Gap of an XYZ ferromagnet at its factorizing field on the triangular lattice

Spins ½ sit on the triangular lattice (each site has 6 neighbours). H sums a term h over the bonds: P + Q, where P projects on 2|↑↑⟩ − 3|↓↓⟩ and Q on the singlet. Bound the least nonzero level Δ in the limit of large tori.

All bounds are rounded outwards (lower ones down, upper ones up). The percentage width comes from the printed bounds.

In Pauli matrices, h = 1/2 − (25/52)XX′ − (1/52)YY′ − (5/52)(Z + Z′). The two uniform products of |↑⟩ ± (√6/3)|↓⟩ have zero energy, and overlap by 1/5 per site. This H also governs the second moments of a random circuit of Haar gates on sites of dimension 5.

Upper bounds. Call one ground state's spin 0 and the orthogonal spin 1. Then h gives 01 the energy 25/26 and 11 the energy 1/13, with amplitude −1/26 for 01 ↔ 10 and −√6/13 for 01 ↔ 11. Waves of a few flips become orthogonal to both ground states on large tori. One flip spread evenly over all sites costs 6 × 12/13 = 72/13. The normalized uniform waves of one flip and two on bonds have the matrix [[72/13,−6√2/13], [−6√2/13,124/13]], whose lowest level gives Δ ≤ 5.435. Bloch waves of all configurations within 1, 2 moves of one flip (4, 21 per cell, 0.05 s) give 5.435, 5.430, and 97.2% of the best one's weight is on single flips. Allowing up to 5 moves gains nothing in the first 4 digits.

Lower bounds come from H² ≥ γH. In H², products of disjoint bonds are ≥ 0, and adjacent ones obey {h,h′} ≥ −c(h + h′), with c set by the worse parity sector of three spins:
on ↑↑↑, ↓↓↑, ↓↑↓, ↑↓↓: h + h′ = [[16,−12,0,−12], [−12,31,−13,0], [0,−13,26,−13], [−12,0,−13,31]]/26, {h,h′} = [[128,−252,312,−252], [−252,468,−403,313], [312,−403,338,−403], [−252,313,−403,468]]/676, c = 5/26
Also h² = h. So each bond is left with γ = 1 − 10 × 5/26 ≈ −0.92, which proves nothing.

Knabe's argument squares the star of bonds at each site, which counts each adjacent pair once and each h² twice. The star of 6 has gap ≥ 0.947. Then each bond is left with γ = 0.947 + 0.947 − 1, and Δ ≥ 0.894.
The triangles of bonds have gap 21/13. Square each instead, correct the count of h², and pay c for the adjacent pairs left over. Then each bond is left with γ = 2 × 21/13 − 1 − 6 × 5/26, and Δ ≥ 14/13.

A semidefinite program instead splits H² − γH, sharing out its nearby products and each P and Q among clusters so that every cluster's operator is ≥ 0:
clusters added | shapes so far | unknown weights | Δ ≥ | seconds
three connected sites | 3 | 6 | 1.26 | 0.04
a site with its neighbours and all their mutual bonds | 4 | 19 | 5.10 | 0.2
all connected sets of 4 | 11 | 71 | 5.10 | 0.3
all connected sets of 5 | 33 | 377 | 5.386 | 1
Without the products of disjoint bonds, the last row would give 2.32.

So 5.386 ≤ Δ ≤ 5.430, a width of 0.81% of the upper bound.